Stacking of close-packed layers, with V₂, V₃, V₄, V₅ and V₆

An infinite stack of close-packed layers has each layer in position A, B or C, unlike the one below. Let δₖ be 1 if layers i − k and i have the same position, and 0 otherwise. The energy is the sum over i of w = V₂δ₂ + V₃δ₃ + V₄δ₄ + V₅δ₅ + V₆δ₆. Bound the least energy per layer, E₀, over all sequences, for (V₂, V₃, V₄, V₅, V₆) = (−1, 3, 2, 2, −1), (2, 6, −3, −1, 4) and (1, 4, 2, 3, −2).

Call a layer h if its two neighbours have the same position, and c otherwise. Then δ₂ = 1 after h, δ₃ = 1 after cc, δ₄ = 1 after chc, hch or hhh, δ₅ = 1 after ccch, cchh, chhc, hccc or hhcc and δ₆ = 1 after ccccc, cchcc, chcch, chchh, chhhc, hcchc, hchch, hchhh, hhchc, hhhch or hhhhh. A sequence is a walk v → v′ on 16 states, the last four symbols, and w(x) is the cost of appending x. For any function u, u(v′) − u(v) telescopes, so E₀ ≥ min [w + u(v′) − u(v)] over all steps. Any cycle's mean cost is an upper bound, and the best u reaches the minimum mean cycle.

For (−1, 3, 2, 2, −1), no step is cheaper than appending h to chcc, so E₀ ≥ −1 − 1 = −2. Howard's policy iteration chooses one step p from each state, at first the cheapest. It keeps the best cycle, reroutes the states that miss it, and solves u(v) = w − (cycle mean) + u(v′) along p. The next round takes the steps of least w + u(v′). The table gives each round's p, after rerouting, and its u.

v | w(c) | w(h) | p₁ | u₁
cccc | 2 | 1 | h | 9/2
ccch | 2 | 1 | h | 3
cchc | 2 | 1 | h | 1/2
cchh | 2 | 1 | h | 3/2
chcc | 5 | −2 | h | 1/2
chch | 2 | −2 | h | −1
chhc | 5 | 1 | h | 3/2
chhh | −1 | 1 | c | 0
hccc | 3 | 1 | h | 9/2
hcch | 1 | 1 | c | 2
hchc | 3 | 0 | h | −1/2
hchh | 2 | 0 | h | 1/2
hhcc | 5 | −1 | h | 3/2
hhch | 1 | −1 | h | 0
hhhc | 5 | 0 | h | 1/2
hhhh | 0 | 0 | c | 1

Round 1: repeating (chhh) = 8H gives E₀ ≤ −1/2. Take u = u₁. Then no excess Δ = w + u(v′) − u(v) + 1/2 is negative:

v | u | Δ(c) | Δ(h)
cccc | 9/2 | 5/2 | 0
ccch | 3 | 0 | 0
cchc | 1/2 | 5/2 | 0
cchh | 3/2 | 5/2 | 0
chcc | 1/2 | 19/2 | 0
chch | −1 | 3 | 0
chhc | 3/2 | 11/2 | 0
chhh | 0 | 0 | 5/2
hccc | 9/2 | 7/2 | 0
hcch | 2 | 0 | 1
hchc | −1/2 | 9/2 | 0
hchh | 1/2 | 7/2 | 0
hhcc | 3/2 | 17/2 | 0
hhch | 0 | 1 | 0
hhhc | 1/2 | 13/2 | 0
hhhh | 1 | 0 | 1/2

Δ vanishes along chhh → hhhc → hhch → hchh → chhh, which repeats (chhh), the polytype 8H with layers ABCBCBAB, so E₀ = (3V₂ + 2V₄ + 3V₆)/4 = −1/2. No other cycle ties. A cheapest fault, …(chhh) chchhh (chhh)…, pays 1 on hhch → hchc. Now vary V₆ alone. As E₀ is concave, certificates at the crossings and limits (not shown) prove the whole table.

a ground state | E₀ | range
(chchhh) = 6H | (2 + 3V₆)/3 | V₆ ≤ −5/3
(chhh) = 8H | (1 + 3V₆)/4 | −5/3 ≤ V₆ ≤ 3/7
(chhhh) = 15R | (2 + 2V₆)/5 | 3/7 ≤ V₆ ≤ 2/3
(chh) = 9R | 2/3 | V₆ ≥ 2/3

For (2, 6, −3, −1, 4), no step is cheaper than appending c to ccch, so E₀ ≥ −3.

v | w(c) | w(h) | p₁ | u₁
cccc | 10 | 1 | h | −3
ccch | −3 | 1 | c | −4
cchc | 10 | −1 | h | −1
cchh | −1 | −1 | c | 2
chcc | 5 | 6 | c | 2
chch | −3 | 6 | c | 0
chhc | 5 | −1 | h | 3
chhh | 4 | −1 | h | 6
hccc | 6 | 1 | h | −3
hcch | 1 | 1 | c | 0
hchc | 6 | 3 | h | 3
hchh | −1 | 3 | c | 2
hhcc | 5 | 2 | h | 2
hhch | 1 | 2 | c | 4
hhhc | 5 | 3 | h | 7
hhhh | 0 | 3 | c | 7

Round 1: repeating (ch) = 4H gives E₀ ≤ 0. Take u = u₁. Then no excess Δ = w + u(v′) − u(v) is negative:

v | u | Δ(c) | Δ(h)
cccc | −3 | 10 | 0
ccch | −4 | 0 | 7
cchc | −1 | 13 | 0
cchh | 2 | 0 | 3
chcc | 2 | 0 | 4
chch | 0 | 0 | 8
chhc | 3 | 4 | 0
chhh | 6 | 5 | 0
hccc | −3 | 6 | 0
hcch | 0 | 0 | 3
hchc | 3 | 5 | 0
hchh | 2 | 0 | 7
hhcc | 2 | 0 | 0
hhch | 4 | 0 | 0
hhhc | 7 | 0 | 0
hhhh | 7 | 0 | 3

Δ vanishes along chch → hchc → chch, which repeats (ch), the polytype 4H with layers ABCB, so E₀ = (V₂ + 2V₄ + V₆)/2 = 0. The only other such cycle, (chh) = 9R, shares no state with it, so there is no residual entropy. Now vary V₃ alone.

a ground state | E₀ | range
(c) = 3C | 4 + V₃ | V₃ ≤ −19/2
(cccch) = 10H | (1 + 3V₃)/5 | −19/2 ≤ V₃ ≤ −7
(cccchch) = 7H | (3V₃ − 7)/7 | −7 ≤ V₃ ≤ −7/4
(ccchch) = 18R | (2V₃ − 7)/6 | −7/4 ≤ V₃ ≤ 7/2
(ch) = 4H | 0 | V₃ ≥ 7/2

For (1, 4, 2, 3, −2), no step is cheaper than appending c to chhh, so E₀ ≥ −2.

v | w(c) | w(h) | p₁ | u₁ | p₂ | u₂
cccc | 2 | 4 | h | 9 | h | 9
ccch | 2 | 4 | c | 5 | c | 5
cchc | 2 | 3 | h | 3 | h | 3
cchh | 3 | 3 | c | 7 | h | 3
chcc | 7 | −1 | h | 2 | h | 2
chch | 2 | −1 | h | 0 | h | 0
chhc | 7 | 3 | h | 4 | h | 4
chhh | −2 | 3 | c | 0 | c | 0
hccc | 4 | 4 | c | 13 | h | 9
hcch | 0 | 4 | c | 3 | c | 3
hchc | 4 | 1 | h | 1 | h | 1
hchh | 3 | 1 | h | 1 | h | 1
hhcc | 7 | 1 | h | 4 | h | 4
hhch | 0 | 1 | c | 1 | c | 1
hhhc | 7 | 1 | h | 2 | h | 2
hhhh | 0 | 1 | c | 2 | c | 2

Gaps are relative to the full range of the energy per layer, from the minimum to the maximum mean cycle, 5.
Round 1: repeating (hhchch) = 6H gives E₀ ≤ 0. A worst step, cchh → chhh, gives E₀ ≥ 3 − 7 = −4, a gap of 80%.
Round 2: repeating (hhchch) = 6H gives E₀ ≤ 0. Take u = u₂. Then no excess Δ = w + u(v′) − u(v) is negative:

v | u | Δ(c) | Δ(h)
cccc | 9 | 2 | 0
ccch | 5 | 0 | 2
cchc | 3 | 1 | 0
cchh | 3 | 4 | 0
chcc | 2 | 14 | 0
chch | 0 | 3 | 0
chhc | 4 | 7 | 0
chhh | 0 | 0 | 5
hccc | 9 | 4 | 0
hcch | 3 | 0 | 4
hchc | 1 | 5 | 0
hchh | 1 | 6 | 0
hhcc | 4 | 12 | 0
hhch | 1 | 0 | 1
hhhc | 2 | 9 | 0
hhhh | 2 | 0 | 1

Δ vanishes along chhh → hhhc → hhch → hchc → chch → hchh → chhh, which repeats (chchhh), the polytype 6H with layers ABCBAB, so E₀ = (2V₂ + 2V₄ + 3V₆)/3 = 0. No other cycle ties. A cheapest fault, …(chchhh) chhh (chchhh)…, pays 1 on hhch → hchh. Now vary V₄ alone.

a ground state | E₀ | range
(h) = 2H | V₄ − 1 | V₄ ≤ −1
(chchhh) = 6H | (2V₄ − 4)/3 | −1 ≤ V₄ ≤ 3
(cch) = 6H | (V₄ − 1)/3 | 3 ≤ V₄ ≤ 7
(c) = 3C | 2 | V₄ ≥ 7